Diffusion coefficient of an exclusion process whose hops depend on four neighbours

Each site of an infinite chain is empty (0) or holds a particle (1). Strings of adjacent sites change at these rates:
001000 ⇌ 000100: 3 both ways
001001 ⇌ 000101: 2 both ways
001010 ⇌ 000110: 2 both ways
001011 ⇌ 000111: 5 both ways
011000 ⇌ 010100: 2 both ways
011001 ⇌ 010101: 5 both ways
011010 ⇌ 010110: 5 both ways
011011 ⇌ 010111: 1 both ways
101000 ⇌ 100100: 2 both ways
101001 ⇌ 100101: 5 both ways
101010 ⇌ 100110: 5 both ways
101011 ⇌ 100111: 1 both ways
111000 ⇌ 110100: 5 both ways
111001 ⇌ 110101: 1 both ways
111010 ⇌ 110110: 1 both ways
111011 ⇌ 110111: 2 both ways
In equilibrium the sites are independent, and 0, 1 have probabilities 2/3, 1/3. Particles are conserved, so there is no gap: if nothing else is conserved, hydrodynamics predicts that a wave of small wave number k relaxes at the rate Dk². Bound the Green–Kubo coefficient D.

Bounds are rounded outwards (lower ones down, upper ones up). Percentages come from the printed bounds, and the one after “at least” is rounded down.

The density is 1/3, and the particle number's variance per site is χ = 2/9. By the Varadhan–Spohn formula, Dχ is the infimum of ΣPc(d + δG)². The sum is over the forward moves, of probability P, rate c and particle displacement d, and δG is the change in any weighted count G of local patterns. G = 0 gives Dχ ≤ (32/729)(3) + (16/729)(2) + (16/729)(2) + (8/729)(5) + (16/729)(2) + (8/729)(5) + (8/729)(5) + (4/729) + (16/729)(2) + (8/729)(5) + (8/729)(5) + (4/729) + (8/729)(5) + (4/729) + (4/729) + (2/729)(2) = 484/729, so D ≤ 242/81.

Upper bounds. Let N count a pattern, with * for any site. Scaling one count optimally removes b²/A, where b = ΣPc·d·δG and A = ΣPc·δG². For G = N(1*111) − N(111*1), the flux Pc, in units of 1/59049, splits by (d, δG) as (1, −1): 3920, (1, 0): 32764, (1, 1): 2416, (1, 2): 104. The distinct gains from a pattern of up to 5 sites that contains no 0, alone or less its mirror image:
G | b | A | D ≤
N(1**11) | −56/6561 | 1624/6561 | 2.987
N(1*111) | −8/729 | 0.06015 | 2.979
N(1**11) − N(11**1) | −112/6561 | 0.2907 | 2.984
N(1*111) − N(111*1) | −16/729 | 0.1143 | 2.969
Together, N(1*111) − N(111*1), N(1*11) − N(11*1) and N(1**11) − N(11**1) have A = [[6752,6048,4416], [6048,23760,−4176], [4416,−4176,17168]]/59049 and b = (−16/729, 0, −112/6561). The weights −A⁻¹b = (0.284, −0.0780, −0.0332) remove b·A⁻¹b, and give D ≤ 2.963.

Lower bounds. Take other reversible rates a, of either sign, on the same moves, such that forward minus backward rates in a window equal h(window less its last site) − h(window less its first). Then ΣPa·δG = 0 for every G, and Cauchy–Schwarz gives Dχ ≥ (ΣPad)²/Σ(Pa²/c).
With each rule padded to 6 sites, take a = 5 for 001000→000100, 5 for 001001→000101, 5 for 001010→000110, 4 for 001011→000111, 5 for 011000→010100, 5 for 011001→010101, 4 for 011010→010110, 3 for 011011→010111, 5 for 101000→100100, 5 for 101001→100101, 5 for 101010→100110, 4 for 101011→100111, 4 for 111000→110100, 4 for 111001→110101, 3 for 111010→110110, 2 for 111011→110111. Then h = 5[**1**] − [**111] + [*1*11] − [*111*] + [11*1*] − [111**], where brackets test a pattern. So Dχ ≥ (28/27)²/(2.013), and D ≥ 2.404.

Optimizing over all patterns, or all such rates, within a window:
sites | independent choices of a | D ≥ | D ≤ | seconds
2 | – | – | 2.988 | <0.01
3 | – | – | 2.988 | <0.01
4 | – | – | 2.988 | <0.01
5 | – | – | 2.963 | 0.01
6 | 4 | 2.407 | 2.744 | 0.05
7 | – | – | 2.733 | 0.2
8 | 10 | 2.421 | 2.730 | 0.9
10 | 32 | 2.513 | – | 2

So 2.513 ≤ D ≤ 2.730, a width of 7.9% of the upper bound. The uncorrelated estimate G = 0 is too high by at least 9.4%. With the same rates at other densities (a on 8 sites, G on 7):
density | bound from G = 0 | D ≥ | D ≤
1/19 | 2.850 | 2.826 | 2.836
1/7 | 2.800 | 2.636 | 2.721
3/5 | 2.717 | 1.987 | 2.370
9/11 | 2.002 | 1.693 | 1.822